Rydberg blockade on a king's graph with vacancies (23 atoms), at detuning Δ = 2

23 atoms sit on a square grid of spacing 1 (dots are empty):
  1  2  3  4  5
  6  7  8  9 10
 11 12 13 14 15
 16 17 18  . 19
 20  . 21 22 23
A radius of 1.6 blockades 59 pairs. No such pair may be doubly excited. In units of half the Rabi frequency, H = −Σ σˣᵢ − Δk on the allowed configurations, where k counts excited atoms and Δ = 2. Bound the lowest energy E₀.

Bounds, including those on Hψ/ψ, ⟨k⟩ and the cliques' levels, are rounded outwards (lower ones down, upper ones up). Widths come from the printed bounds.

Keeping the blockade only inside the cliques {1,2,6,7}, {3,4,8}, {5}, {9,10,14,15}, {11,16}, {12,13,17,18}, {19,22,23}, {20}, {21} enlarges the space, which can only lower the energy. Each clique is then a superatom whose drive grows as √size, with lowest level −(2 + √(4 + 4×4))/2 > −3.237, −(2 + √(4 + 4×3))/2 = −3, −(2 + √(4 + 4×2))/2 > −2.733 and −(2 + √(4 + 4×1))/2 > −2.415, so E₀ ≥ −3×3.237 − 2×3 − 2.733 − 3×2.415 = −25.689.

Off-diagonal elements are ≤ 0, so E₀ ≥ min Hψ/ψ for any ψ > 0 (Barta). The N(k) configurations with k excitations leave at most F(k) atoms free to be excited. Take ψ = 1.13ᵏ. Then Hψ/ψ (last column) is lowest for an excited set that leaves the most free:
k | N | such a set | its free atoms | F | −k/1.13 − 2k − 1.13F ≥
0 | 1 | {} | {1…23} | 23 | −25.99
1 | 23 | {20} | {1…15,18,19,21,22,23} | 20 | −25.49
2 | 194 | {20,21} | {1…15,19,23} | 17 | −24.98
3 | 771 | {20,21,23} | {1…15} | 15 | −25.61
4 | 1542 | {1,11,20,21} | {3,4,5,8,9,10,13,14,15,19,23} | 11 | −23.97
5 | 1559 | {1,11,20,21,23} | {3,4,5,8,9,10,13,14,15} | 9 | −24.6
6 | 802 | {1,3,5,11,13,20} | {15,19,21,22,23} | 5 | −22.96
7 | 209 | {1,3,5,11,13,15,20} | {21,22,23} | 3 | −23.59
8 | 25 | {1,3,5,11,13,15,20,21} | {23} | 1 | −24.21
9 | 1 | {1,3,5,11,13,15,20,21,23} | {} | 0 | −25.97
So this ψ gives E₀ ≥ −25.99. From above, ψ = 3.9ᵏ weights the rows by N×15.21ᵏ, mostly k = 6 (6.0%), k = 7 (23.7%), k = 8 (43.2%) and k = 9 (26.3%). The unrounded weights give ⟨k⟩ ≥ 7.880, so E₀ ≤ −(2 + 2/3.9)⟨k⟩ ≤ −19.80.

Now let ψ be any function of k. Barta gives E₀ ≥ −23.8 if every ratio r(k) = ψ(k+1)/ψ(k) has F(k)r(k) ≤ 23.8 − 2k − k/r(k−1). Rounding each down:
  r(0) = 23.8/23 → 1.034
  r(1) = (23.8 − 2 − 1/1.034)/20 → 1.041
  r(2) = (23.8 − 4 − 2/1.041)/17 → 1.051
  r(3) = (23.8 − 6 − 3/1.051)/15 → 0.996
  r(4) = (23.8 − 8 − 4/0.996)/11 → 1.071
  r(5) = (23.8 − 10 − 5/1.071)/9 → 1.014
  r(6) = (23.8 − 12 − 6/1.014)/5 → 1.176
  r(7) = (23.8 − 14 − 7/1.176)/3 → 1.282
  r(8) = (23.8 − 16 − 8/1.282)/1 → 1.559
and finally 23.8 − 18 − 9/1.559 ≈ 0.027 ≥ 0. This is a tridiagonal eigenproblem with squared off-diagonals (k+1)F(k) = 23, 40, 51, 60, 55, 54, 35, 24, 9. Rayleigh's upper bound replaces F(k) by its mean (k+1)N(k+1)/N(k), giving 23, 2²×194/23 ≈ 33.7, 3²×771/194 ≈ 35.8, 4²×1542/771 ≈ 32.0, 5²×1559/1542 ≈ 25.3, 6²×802/1559 ≈ 18.5, 7²×209/802 ≈ 12.8, 8²×25/209 ≈ 7.66, 9²×1/25 ≈ 3.24.

Barta's and Rayleigh's bounds, each optimized separately, with parameters counted after symmetry and widths relative to the 3.8268 that driving provably gains below −18:
  ψ(k), from the two tridiagonal eigenvalues (9 parameters): [−23.7963, −19.8997], 102%
  a factor per excited atom (23 parameters, 0.1 s): [−22.9661, −21.8209], 30%
  × a function of k (31 parameters, 0.2 s): [−22.2781, −21.8225], 12%
  × a factor per free atom (50 parameters, 3 s): [−21.8706, −21.8266], 1.1%
  eigenvector (all 5127 configurations): [−21.8269, −21.8268]

Elsewhere ψ(k) gives [−4.97, −4.48] at Δ = −4, [−13.55, −10.29] at Δ = 0 and [−180.46, −180.16] at Δ = 20. For large Δ the ends approach −9Δ − 9/Δ and −9Δ − 3.24/Δ.